Saturation field of competing exchange on a modulated face-centred cubic lattice, J = (−1, 0.5, 0.8)

Spins 1/2 sit on an infinite face-centred cubic lattice with a periodic pattern of couplings. Its 3D cell has four sites (A1 to A4), and A2(0,−1,0) is A2 shifted by (0,−1,0) cells. Each cell's 24 bonds form three symmetry classes:
class 1, J₁ = −1: A1–A2, A1–A2(0,−1,0), A1–A4, A1–A4(−1,0,0), A2–A3, A2–A3(−1,0,0), A3–A4(0,0,−1), A3–A4(0,1,−1) (making a connected net)
class 2, J₂ = 0.5: A1–A2(1,0,0), A1–A2(1,−1,0), A1–A4(0,−1,0), A1–A4(−1,−1,0), A2–A3(0,−1,0), A2–A3(−1,−1,0), A3–A4(−1,0,−1), A3–A4(−1,1,−1) (making a connected net)
class 3, J₃ = 0.8: A1–A1(1,0,0), A1–A1(0,1,0), A2–A2(1,0,0), A2–A2(0,1,0), A3–A3(1,0,0), A3–A3(0,1,0), A4–A4(1,0,0), A4–A4(0,1,0) (making sheets)
H = Σ J Sᵢ·Sⱼ − h Σ Sᶻᵢ counts each bond once, with ħ = 1. Bound h*, the least h at which the fully polarized state is a ground state.

Bounds are rounded outwards (lower ones down, upper ones up). Gaps and percentages come from the printed bounds.

Let p₁, p₂, p₃ average the singlet projector Π = 1/4 − S·S by class, and n average ν = 1/2 − Sᶻ. A cell's energy exceeds the polarized state's by 8p₁ − 4p₂ − 6.4 p₃ + 4hn. Since 0 ≤ Πᵢⱼ ≤ νᵢ + νⱼ, and the antiferromagnetic couplings sum to 5.2 at A1, h* ≤ 5.2.

Give a magnon, or one flipped spin, the amplitudes u = 1, 0, 0, 0 on A1, A2, A3, A4, changing sign with each step along the first or second axis. A bond's Π is then (Δu)²/2, and by class Σ(Δu)² is 4 × 1² = 4, 4 × 1² = 4 and 2 × 2² = 8. So h* ≥ (−4 + 0.5 × 4 + 0.8 × 8)/(2 × 1) = 11/5 = 2.2.

Each of these optimized states lies below the polarized one for h under its entry, by interval arithmetic.
state | h* ≥
one magnon, with Bloch phases (136°, 136°, 0°) per cell | 2.802
20 unentangled spins, repeated by (2,−3,0) (1,1,0) (0,0,1), with n = 0.06 | 2.608
two 12-site clusters, repeated by (2,−2,0) (1,2,0) (0,0,1), with n = 0.06 | 2.580
two 12-site clusters joined by six 4-site gates, repeated by (2,−2,0) (1,2,0) (0,0,1), with n = 0.07 | 2.582
A search for compact bound states of two, three or four magnons found none that beats one magnon.

Spread the coefficients of 8p₁ − 4p₂ − 6.4 p₃ + 4hn over a cluster to make an operator W, perhaps with added terms whose weights cancel over equivalent places. If W ≥ 0, then summing its symmetry copies shows that no state lies below the polarized one, so h* ≤ h. Here are six of 50 clusters tried with tuned weights, each the best trade-off of bound and simplicity in its size range, except V, picked as a weaker contrast:
I, a triangle with two of its 22 neighbours: A1, A2, A1(−1,0,0), A2(0,−1,0), A1(−1,−1,0)
II, a tetrahedron with three of its 24 neighbours: A1, A4, A1(1,0,0), A4(0,−1,0), A1(0,−1,0), A1(1,−1,0), A2(1,−1,0)
III, a tetrahedron with five of its 24 neighbours: A1, A4, A1(1,0,0), A4(0,−1,0), A1(0,−1,0), A1(1,−1,0), A2(1,−1,0), A4(−1,−1,0), A4(1,−1,0)
IV, A1 with ten of its twelve neighbours and one further site: A1, A1(−1,0,0), A1(0,1,0), A1(−1,1,0), A2, A4(−1,0,0), A2(1,0,0), A4(−1,−1,0), A4, A2(0,−1,0), A1(1,0,0), A1(0,−1,0)
V, a class-3 square with eight of its 26 neighbours: A1, A1(1,0,0), A1(1,1,0), A1(0,1,0), A4, A2(1,0,0), A2, A4(0,1,0), A4(−1,0,0), A2(1,1,0), A1(−1,0,0), A1(1,2,0)
VI, A1 with its twelve neighbours and one further site: A1, A1(−1,0,0), A1(0,1,0), A1(−1,1,0), A2, A4(−1,0,0), A2(1,0,0), A4(−1,−1,0), A4, A2(0,−1,0), A1(1,0,0), A1(0,−1,0), A4(0,−1,0), A2(1,−1,0)
The table has the best h at which a search by Newton's method certified each, to 0.001, with the number of free weights in brackets.
cluster | sites | equal weights | tuned weights | added pair terms | added three-site terms | gap relative to 2.802 | seconds
I | 5 | 5.473 | 3.185 (9) | 3.165 (19) | 3.153 (24) | 13% | 0.8
II | 7 | 4.476 | 3.106 (18) | 3.100 (44) | 3.039 (100) | 8.5% | 4
III | 9 | 4.722 | 3.015 (26) | 2.991 (74) | not run | 6.7% | 3
IV | 12 | 4.737 | 2.964 (18) | 2.924 (58) | not run | 4.4% | 16
V | 12 | 4.491 | 2.990 (18) | 2.964 (52) | not run | 5.8% | 13
VI | 14 | 4.012 | 2.939 (24) | 2.899 (86) | not run | 3.5% | 39

At h = 3.19, number the sites of I from 1 to 5 and share out these weights evenly:
Π, class 1, total 8: 3.95 over 1–2; 4.05 over 1–4
Π, class 2, total −4: −0.72 over 2–3; −1.95 over 3–4; −1.33 over 4–5
Π, class 3, total −6.4: −1.21 over 1–3; −3.66 over 2–4; −1.53 over 3–5
ν, total 12.76: 0.57 over 1; 2.14 over 2; 4.08 over 3; 3.81 over 4; 2.16 over 5
With 1 to 5 flipped spins, W's lowest levels are 0.0012, 0.010, 1.1, 5.2, 13. Interval Cholesky factorization proves W ≥ 0.0012 outside the polarized state, where it vanishes, so h* ≤ 3.19. The table's 3.185 comes from a separate certificate at that h, with the weights tuned to seven decimals.

The best upper bound is the table's entry for VI with added pair terms, whose certificate isn't printed. So 2.802 ≤ h* ≤ 2.899. Cluster VI closes 96% of the distance from 5.2 to 2.802. No state tried beats the single magnon's 2.802, but the bounds leave room for one.